A Delsarte–Yudin test of 4 mutually unbiased bases in dimension 23 as a ground state of (1 − r²)⁴ on ℂP²²

N = 92 pure states of a system with 23 levels act as classical particles. Unit vectors x and y have the distance r = √(1 − |⟨x,y⟩|²). The energy E sums (1 − r²)⁴ over all 4186 pairs, and E₀ is its minimum. The candidate is 4 of the 24 mutually unbiased bases that are known to exist here.

Bounds are rounded outwards (lower ones down, upper ones up). Unlike other decimals, differences from a bound (also as percentages) use its printed value.

A vector is orthogonal to the 22 others of its basis, and has squared overlap 1/23 with the 69 in other bases.

With t = |⟨x,y⟩|², a pair has f(t) = t⁴. The zonal polynomials of ℂP²² are P₁ = (23t − 1)/22, P₂ = (300t² − 48t + 1)/253, P₃ = (2925t³ − 975t² + 75t − 1)/2024, … Decimals are calculated from unrounded values, and then rounded.
t | partners n | f | P₁ | P₂ | P₃
0 | 22 | 0 | −1/22 | 1/253 | −1/2024
1/23 | 69 | 1/279841 | 0 | −25/12167 | 91/279841
So E/N = ½ Σ n f = 3/24334. The candidate's structure factors S_k = 1 + Σ n P_k are S₁ = 0, S₂ = 500/529, S₃ = 49231/48668, so it's a 1-design. Any configuration's S_k are sums of squares, and for h = Σ c_k P_k,
2E/N = 92c₀ − h(1) + Σ n (f − h) + Σ_(k≥1) c_k S_k.
A bound needs h ≤ f and c₁, c₂, … ≥ 0.

Interpolating f at its own 0, 1/23, 1/23 gives Newton coefficients 0, 1/12167, 3/529, and h = 15/1119364 + (4972/6996025) P₁ + (11/2300) P₂. It proves E₀/N ≥ −0.002137, and misses the candidate by (c₂S₂)/2 ≈ 0.00226.

With S₁ = 0 the 91 partners have the mean t = 3/91, so Jensen's inequality suggests a tangent there. At t = 3/91, f = 81/68574961 and f′ = 108/753571, so the tangent is h = 2.6876×10⁻⁶ + (2376/17332133) P₁. The slack f − h = (1/8281)(t − 3/91)²(27 + 546t + 8281t²) is nonnegative on [0, 1). Hence E₀/N ≥ (92c₀ − h(1))/2 ≈ (92 × 2.6876×10⁻⁶ − 9585/68574961)/2, and
0.0000537 ≤ E₀/N ≤ 0.0001233.

These bounds differ by 6.96×10⁻⁵, which is 56% of the upper bound. Of the slack, 56.1% comes from t = 0 and 43.9% from t = 1/23.